Ranking 4 shapes of H₈⁷⁺

Shape I: Sites 1–8 are fixed in the xy plane at (0,0), (0,2), (0,4), (1,1), (1,3), (3,1), (3,3) and (4,2), with x in units of 0.8 and y in units of 0.8√3.
Shape II: Sites 1–8 are fixed in the xy plane at (0,0), (0,2), (1,1), (2,2), (4,2), (5,1), (6,0) and (6,2), with x in units of 0.8 and y in units of 0.8√3.
Shape III: Sites 1–8 are fixed in the xy plane at (0,2), (1,1), (1,3), (2,2), (3,1), (3,3), (4,0) and (4,4), with x in units of 0.8 and y in units of 0.8√3.
Shape IV: Sites 1–8 are fixed in the xy plane at (0,2), (1,1), (3,1), (3,3), (4,0), (4,2), (6,2) and (7,1), with x in units of 0.8 and y in units of 0.8√3.
Each site holds a proton. An electron in ℝ³ has H = −½Δ − Σ Zᵢ/rᵢ in atomic units, Zᵢ being the 8 charges and rᵢ its distances to them. How do I, II, III and IV rank by the ground energy E, and by E + U with the nuclear repulsion U?

Bounds are rounded outwards (lower ones down, upper ones up). Differences and the percentage come from the printed bounds.

First, each one's point group, its repulsion, and the upper bound from an atomic orbital exp(−Zᵢrᵢ) on the best site:
I (C₂v): U = 8/1.6 + 10/√7.68 + 3/3.2 + 4/√17.92 + 2/4.8 + 1/√30.72 is in [11.087938, 11.087939]. Site 4 feels the potential 3/1.6 + 2/2.77 + 1/3.2 + 1/4.23 ≈ 3.15, and gives E ≤ −3.43.
II (C₂v): U = 9/1.6 + 4/√7.68 + 5/3.2 + 6/√17.92 + 2/4.8 + 2/√30.72 is in [10.825753, 10.825754]. Site 4 feels the potential 3/1.6 + 1/2.77 + 2/3.2 + 1/4.23 ≈ 3.10, and gives E ≤ −3.38.
III (C₂v): U = 11/1.6 + 6/√7.68 + 4/3.2 + 4/√17.92 + 2/4.8 + 1/√30.72 is in [11.832063, 11.832064]. Site 4 feels the potential 5/1.6 + 2/3.2 ≈ 3.75, and gives E ≤ −3.91.
IV (C₂h): U = 7/1.6 + 10/√7.68 + 4/3.2 + 4/√17.92 + 2/4.8 + 1/√33.28 is in [10.768360, 10.768361]. Site 3 feels the potential 3/1.6 + 3/2.77 + 1/3.2 ≈ 3.27, and gives E ≤ −3.55.

By Lieb's monotonicity theorem, E can't fall if none of the 28 distances shrinks. No matching of equal nuclei does that for any two of I, II, III and IV.

Write E = −k²/2. Relative to −½Δ + k²/2, each k/rᵢ has the eigenvalue 1/n on the nth shell of Sturmians (hydrogen orbitals with exponent k) about its site. Raising these to 1/(N+1) past shell N can only strengthen the attraction, and dropping them only weaken it, so finite matrices enclose E (Birman–Schwinger). The table has these enclosures, and how many of the 6 pairs they order.
N | I | II | III | IV | by E | by E+U | time
2 | [−5.75, −2.14] | [−5.78, −2.12] | [−5.87, −2.47] | [−5.74, −2.08] | 0 | 0 | 0.1 s
4 | [−4.04, −3.30] | [−4.06, −3.11] | [−4.43, −3.64] | [−4.02, −3.26] | 0 | 0 | 0.1 s
6 | [−3.88, −3.73] | [−3.83, −3.58] | [−4.27, −4.06] | [−3.88, −3.75] | 3 | 4 | 0.3 s
8 | [−3.859, −3.822] | [−3.787, −3.731] | [−4.239, −4.199] | [−3.860, −3.828] | 5 | 6 | 0.8 s
12 | [−3.8506, −3.8418] | [−3.777, −3.764] | [−4.2315, −4.2230] | [−3.8520, −3.8436] | 5 | 6 | 9.1 s

N = 12 leaves open I/IV in E. The ground state is invariant under its point group, and the same shells give a floor ρ under the second invariant level. So an invariant Gaussian trial function with variance σ² has Temple's E ≥ ⟨H⟩ − σ²/(ρ − ⟨H⟩).
I: 366 functions (70 s) give E ≤ ⟨H⟩ ≤ −3.847539 and σ² ≤ 0.000248; with ρ = −3.32, E(I) ≥ −3.847539 − 0.000248/0.527539 ≥ −3.84801.
IV: 328 functions (68 s) give E ≤ ⟨H⟩ ≤ −3.8489698 and σ² ≤ 7.39×10⁻⁵; with ρ = −2.93, E(IV) ≥ −3.8489698 − 7.39×10⁻⁵/0.9189698 ≥ −3.849051.

With the best bounds above, the differences in E are IV − III in [0.3739, 0.3826], I − IV in [0.00095, 0.00152] and II − I in [0.070, 0.085]. So III < IV < I < II. The widest enclosure is 2.9% of the least difference between III and II, 0.446. Despite a smaller U, IV binds the electron better than I and IV binds the electron better than II. The differences in E + U are II − IV in [0.129, 0.143], I − II in [0.178, 0.192] and III − I in [0.3601, 0.3692]. So IV < II < I < III.